Temple and Schur bounds for Fe₄ as a cubane

All 4 sites are Fe³⁺ (s = 5/2). H = Σ J Sᵢ·Sⱼ over 6 bonds (model values, cm⁻¹):
J = 22 on 1–3
J = 20 on 1–2, 1–4, 2–3, 2–4
J = 16 on 3–4
Bound E(S), the lowest energy of total spin S, and find the ground state's spin.

Bounds are rounded outwards (lower ones down, upper ones up), and the squared elements w and the terms of Schur's sum are rounded up. Errors and differences come from the printed numbers.

With S(…) summing spins, H is H₀ = 16 S₃·S₄ + 20 S₁·S(3,4) + 20 S(1,3,4)·S₂ plus V = 2 S₁·S₃. If S(3,4) and S(1,3,4) have spins a and b, H₀ has Kambe's levels ε = −2 a(a+1) + 10 S(S+1) − 315. Also 2 S₁·S₃ ≥ −2×(5/2)×(5/2 + 1) = −17.5.

By Weyl, a sector's nth level is at least its nth ε − 17.5; ρ is this bound for n = 2. Its first Kambe state has ⟨H⟩ = η ≥ E, where each bond of V adds J × projection factors × the dot product of the groups it joins. V's squared elements w to other states follow from 6j symbols, and only nonzero ones are listed. Temple gives E ≥ η − Σw/(ρ − η) if η < ρ. The Schur complement gives E ≥ L if L < ρ and Σ w/(ε − 17.5 − L) ≤ η − L.

S = 0, 6 multiplets: (a, b) = (5, 5/2) at ε = −375, (4, 5/2) at −355, (3, 5/2) at −339, (2, 5/2) at −327, …
  η = −375 + 2×(1/2)×(−15) = −390, and ρ = −372.5.
  To (4, 5/2) at −355: w = 2²×275/144 < 7.639
  Temple: E ≥ −390 − 7.639/17.5 ≥ −390.437.
  Schur: L = −390.427 works, as 7.639/17.927 ≤ 0.4262 ≤ 0.427.

S = 1, 15 multiplets: (a, b) = (5, 5/2) at ε = −355, (5, 7/2) at −355, (4, 3/2) at −335, (4, 5/2) at −335, …
  η = −355 + 2×(1/2)×(−15) = −370. The lowest ε is degenerate, so Weyl's E ≥ −372.5 stands.

Diagonalization certifies −390.30879 ≤ E(0) ≤ −390.30878. Errors from that upper end, relative to η − E ≈ −390 + 390.30878 = 0.30878, with Schur and Ritz keeping the lowest Kambe states exactly:
  Weyl: ≥ −392.5 (710%)
  Temple: ≥ −390.437 (42%)
  1 state: ≥ −390.427 (38%), ≤ −390 (100%)
  2 states: ≥ −390.3111 (0.75%), ≤ −390.3019 (2.2%)
  3 states: ≥ −390.30883 (0.016%), ≤ −390.30866 (0.039%)
Second-order perturbation theory, −390 − 7.639/20 ≈ −390.382, is too low by 24% of η − E.

For other spins Weyl gives E(2) ≥ −332.5 from (5, 5/2), E(3) ≥ −272.5 from (5, 5/2), E(4) ≥ −192.5 from (5, 5/2), and no less for the rest. So S = 0 is lowest, by between −372.5 + 390.30878 = 17.80878 and −370 + 390.30879 = 20.30879 cm⁻¹.